Density-matrix bounds for HSCl⁺ as Cl–S–H bends, (7e, 6o)

The model geometry is Cs, with these bond lengths in Å: S–Cl 1.95; S–H 1.37. Angle: H–S–Cl 98°. From there the angle Cl–S–H is set to θ = 75°, 90°, 105°, 120°, 135°, 150° and 165°. At each point H is the Coulomb Hamiltonian of 7 electrons in the 6 natural orbitals of a ²A″ CASSCF/cc-pVDZ solution, with 13 inner orbitals (11 a′, 2 a″) kept full. This finite model is defined by its integrals in double precision, and its lower bounds say nothing about the continuum.

Orbitals at 105° (Cs labels; main atomic weights):
1 (a″): π(S–Cl); Cl 3p 76%, S 3p 23%
2 (a′): σ(S–H); S 3p 55%, H 1s 38%
3 (a′): σ(S–Cl); Cl 3p 54%, S 3p 40%
4 (a″): π*(S–Cl); S 3p 77%, Cl 3p 23%
5 (a′): σ*(S–Cl); S 3p 40%, Cl 3p 39%
6 (a′): σ*(S–H); H 1s 53%, S 3p 35%

E(θ) is H's lowest doublet eigenvalue, in millihartree (mEh) from −857.252 hartree. The correlation energy will mean its depth below Φ, the high-spin determinant of these orbitals with most weight in that state. How do the lower bounds hold up along this path, and what do they prove about its shape?

Energy bounds are rounded outwards (lower ones down, upper ones up). The gaps and percentages that follow come from the printed numbers.

⟨H⟩ is linear in the one- and two-electron density matrices (the moments), so its minimum under conditions that every state obeys is a lower bound, here certified in interval arithmetic. The minimizing moments are called the optimum. With annihilators a, occupations n = a†a and their total N, ⟨B†B⟩ ≥ 0 for any linear combination B of monomials aa (D), a†a† (Q) or a†a (G). For aaa (T1) or a†aa (T2), the three-electron terms cancel in ⟨B†B + BB†⟩ ≥ 0. With S_z = S = 1/2, the sum rules are ⟨X(N↑ − 4)⟩ = ⟨X(N↓ − 3)⟩ = ⟨XS₊⟩ = 0 for X = 1 or a†a.

Full CI gives the trial state Ψ (²A″), which is numerically exact, so the gaps below are the lower bounds' own slack.
θ | natural occupations | weight of Φ | correlation energy | E ≤
75° | 1.98 1.97 1.95 1.02 0.05 0.03 | 0.95 | 52.1 | −29.897
90° | 1.98 1.97 1.96 1.02 0.04 0.03 | 0.96 | 49.5 | −47.588
105° | 1.98 1.98 1.96 1.02 0.04 0.02 | 0.96 | 48.2 | −47.870
120° | 1.98 1.97 1.96 1.02 0.05 0.02 | 0.96 | 48.7 | −34.323
135° | 1.98 1.97 1.95 1.02 0.06 0.02 | 0.95 | 50.8 | −9.601
150° | 1.98 1.96 1.95 1.02 0.07 0.02 | 0.94 | 54.1 | 24.039
165° | 1.98 1.96 1.94 1.01 0.08 0.02 | 0.94 | 56.8 | 63.220

Lower bounds, with each gap as a share of the correlation energy:
θ | DQ | DQG | DQG+T1 | DQG+T1+T2
75° | −140.9 (213%) | −32.26 (4.5%) | −30.719 (1.6%) | −29.973 (0.15%)
90° | −137.9 (182%) | −49.87 (4.6%) | −48.285 (1.4%) | −47.634 (0.093%)
105° | −126.9 (164%) | −50.06 (4.5%) | −48.491 (1.3%) | −47.904 (0.071%)
120° | −108.9 (153%) | −36.52 (4.5%) | −34.958 (1.3%) | −34.355 (0.066%)
135° | −84.7 (148%) | −12.01 (4.7%) | −10.334 (1.4%) | −9.638 (0.073%)
150° | −56.3 (149%) | 21.26 (5.1%) | 23.122 (1.7%) | 23.991 (0.089%)
165° | −31.3 (166%) | 59.81 (6.0%) | 62.017 (2.1%) | 63.151 (0.12%)
mean seconds | 0.2 | 0.4 | 0.8 | 4.0

Next is the DQG optimum, uncertified. An eigenvalue is the least value of a condition's mean square over B with coefficients of norm 1 (– if above −10⁻⁵).
θ | DQG gap | largest difference from Ψ's occupations | T1 eigenvalue | T2 eigenvalue | gap closed by T1
75° | 2.363 | 0.0051 | −0.0035 | −0.0047 | 65%
90° | 2.282 | 0.0049 | −0.0034 | −0.0049 | 69%
105° | 2.19 | 0.0038 | −0.0029 | −0.0043 | 72%
120° | 2.197 | 0.0039 | −0.0028 | −0.0045 | 71%
135° | 2.409 | 0.0050 | −0.0031 | −0.0051 | 70%
150° | 2.779 | 0.0064 | −0.0037 | −0.0065 | 67%
165° | 3.41 | 0.0088 | −0.0049 | −0.0083 | 65%

At 105°, Ψ has the leading weights |222100⟩ 0.957, |121210⟩ 0.016, |220120⟩ 0.011 (digits are occupations of that point's natural orbitals, in order). The DQG optimum violates T2, for example on orbitals 1 [π(S–Cl)], 2 [σ(S–H)], 3 [σ(S–Cl)], 4 [π*(S–Cl)], 5 [σ*(S–Cl)] and 6 [σ*(S–H)]. Take B₁ = a†₁↓a₆↑a₃↑, B₂ = a†₄↓a₆↑a₅↑ and B₃ = a†₁↓a₆↑a₂↑ (braces are anticommutators).
rounded mean of | Ψ | DQG
{B₁†, B₁} = (1−n₁↓)n₃↑n₆↑ + n₁↓(1−n₃↑)(1−n₆↑) = n₁↓ − n₁↓n₃↑ − n₁↓n₆↑ + n₃↑n₆↑ | 0.0117 | 0.0116
{B₂†, B₂} = (1−n₄↓)n₅↑n₆↑ + n₄↓(1−n₅↑)(1−n₆↑) | 0.0067 | 0.0079
{B₃†, B₃} = (1−n₁↓)n₂↑n₆↑ + n₁↓(1−n₂↑)(1−n₆↑) | 0.0014 | 0.0006
{B₁†, B₂} = [n₆↑ + (1−n₆↑)]a†₃↑a†₄↓a₅↑a₁↓ = a†₃↑a†₄↓a₅↑a₁↓ | 0.0087 | 0.0093
{B₁†, B₃} = [(1−n₁↓)n₆↑ − n₁↓(1−n₆↑)]a†₃↑a₂↑ = −(n₁↓ − n₆↑)a†₃↑a₂↑ | 0.0018 | 0.0033
{B₂†, B₃} = [n₆↑ + (1−n₆↑)]a†₁↓a†₅↑a₄↓a₂↑ = a†₁↓a†₅↑a₄↓a₂↑ | 0.0010 | 0.0010
For B = B₁ − B₂ − B₃, the last column gives ⟨B†B + BB†⟩ = 0.0116 + 0.0079 + 0.0006 − 2×0.0093 − 2×0.0033 + 2×0.0010 = −0.0031, against 0.0008 in Ψ. Alone, this 3×3 block gives E ≥ −50.04, closing 0.9% of the gap.

That optimum also violates T1, for example on orbitals 2 [σ(S–H)], 3 [σ(S–Cl)] and 5 [σ*(S–Cl)]. Take B₁ = a₅↓a₃↓a₃↑ and B₂ = a₅↓a₃↓a₂↑.
rounded mean of | Ψ | DQG
{B₁†, B₁} = n₃↑n₃↓n₅↓ + (1−n₃↑)(1−n₃↓)(1−n₅↓) = 1 − n₃↑ − n₃↓ − n₅↓ + n₃↑n₃↓ + n₃↑n₅↓ + n₃↓n₅↓ | 0.0019 | 0.0009
{B₂†, B₂} = n₂↑n₃↓n₅↓ + (1−n₂↑)(1−n₃↓)(1−n₅↓) | 0.0011 | 0.0001
{B₁†, B₂} = [n₃↓n₅↓ − (1−n₃↓)(1−n₅↓)]a†₃↑a₂↑ = −(1 − n₃↓ − n₅↓)a†₃↑a₂↑ | −0.0005 | −0.0013
In the last column the cross term's size exceeds the Cauchy–Schwarz limit √(0.0009×0.0001) = 0.0003. For B = B₁ + B₂, ⟨B†B + BB†⟩ = 0.0009 + 0.0001 − 2×0.0013 = −0.0016, against 0.0020 in Ψ. Alone, this 2×2 block gains next to nothing.

At 165°, where the DQG gap is largest in mEh, Ψ has the leading weights |222100⟩ 0.937, |220120⟩ 0.016, |121210⟩ 0.011. The DQG optimum violates T1, for example on orbitals 1 [π(S–Cl)], 2 [σ(S–H)], 3 [σ(S–Cl)] and 4 [π*(S–Cl)]. Take B₁ = a₄↓a₂↓a₁↓ and B₂ = a₄↓a₃↓a₁↓.
rounded mean of | Ψ | DQG
{B₁†, B₁} = n₁↓n₂↓n₄↓ + (1−n₁↓)(1−n₂↓)(1−n₄↓) = 1 − n₁↓ − n₂↓ − n₄↓ + n₁↓n₂↓ + n₁↓n₄↓ + n₂↓n₄↓ | 0.0040 | 0.0015
{B₂†, B₂} = n₁↓n₃↓n₄↓ + (1−n₁↓)(1−n₃↓)(1−n₄↓) | 0.0022 | −0.0005
{B₁†, B₂} = [n₁↓n₄↓ − (1−n₁↓)(1−n₄↓)]a†₂↓a₃↓ = −(1 − n₁↓ − n₄↓)a†₂↓a₃↓ | 0.0023 | 0.0032
The last column's −0.0005 for B₂ is already impossible, and the cross term makes it worse. For B = B₁ − B₂, ⟨B†B + BB†⟩ = 0.0015 − 0.0005 − 2×0.0032 = −0.0054, against 0.0016 in Ψ. Alone, this 2×2 block gives E ≥ 59.92, closing 3.2% of the gap.

That optimum also violates T2, for example on orbitals 1 [π(S–Cl)], 3 [σ(S–Cl)], 4 [π*(S–Cl)] and 5, 6 [σ*(S–Cl, S–H)]. Take B₁ = a†₁↓a₆↑a₃↑ and B₂ = a†₄↓a₆↑a₅↑.
rounded mean of | Ψ | DQG
{B₁†, B₁} = (1−n₁↓)n₃↑n₆↑ + n₁↓(1−n₃↑)(1−n₆↑) = n₁↓ − n₁↓n₃↑ − n₁↓n₆↑ + n₃↑n₆↑ | 0.0195 | 0.0245
{B₂†, B₂} = (1−n₄↓)n₅↑n₆↑ + n₄↓(1−n₅↑)(1−n₆↑) | 0.0058 | 0.0010
{B₁†, B₂} = [n₆↑ + (1−n₆↑)]a†₃↑a†₄↓a₅↑a₁↓ = a†₃↑a†₄↓a₅↑a₁↓ | −0.0094 | −0.0107
In the last column the cross term's size exceeds the Cauchy–Schwarz limit √(0.0245×0.0010) = 0.0049. For B = B₁ + 2B₂, ⟨B†B + BB†⟩ = 0.0245 + 4×0.0010 − 4×0.0107 = −0.0143, against 0.0051 in Ψ. Alone, this 2×2 block gives E ≥ 59.89, closing 2.3% of the gap.

One point's lower bound and another's upper bound enclose E(165°) − E(105°), which the trial energies put at 111.09.
conditions | at least | at most | width over that
DQG | 59.81 − (−47.870) = 107.68 | 63.220 − (−50.06) = 113.28 | 5.0%
DQG+T1 | 62.017 − (−47.870) = 109.887 | 63.220 − (−48.491) = 111.711 | 1.6%
DQG+T1+T2 | 63.151 − (−47.870) = 111.021 | 63.220 − (−47.904) = 111.124 | 0.093%
DQG+T1+T2 proves that 105° is the lowest of these points in this orbital space, whereas DQG+T1 cannot rule out 90°.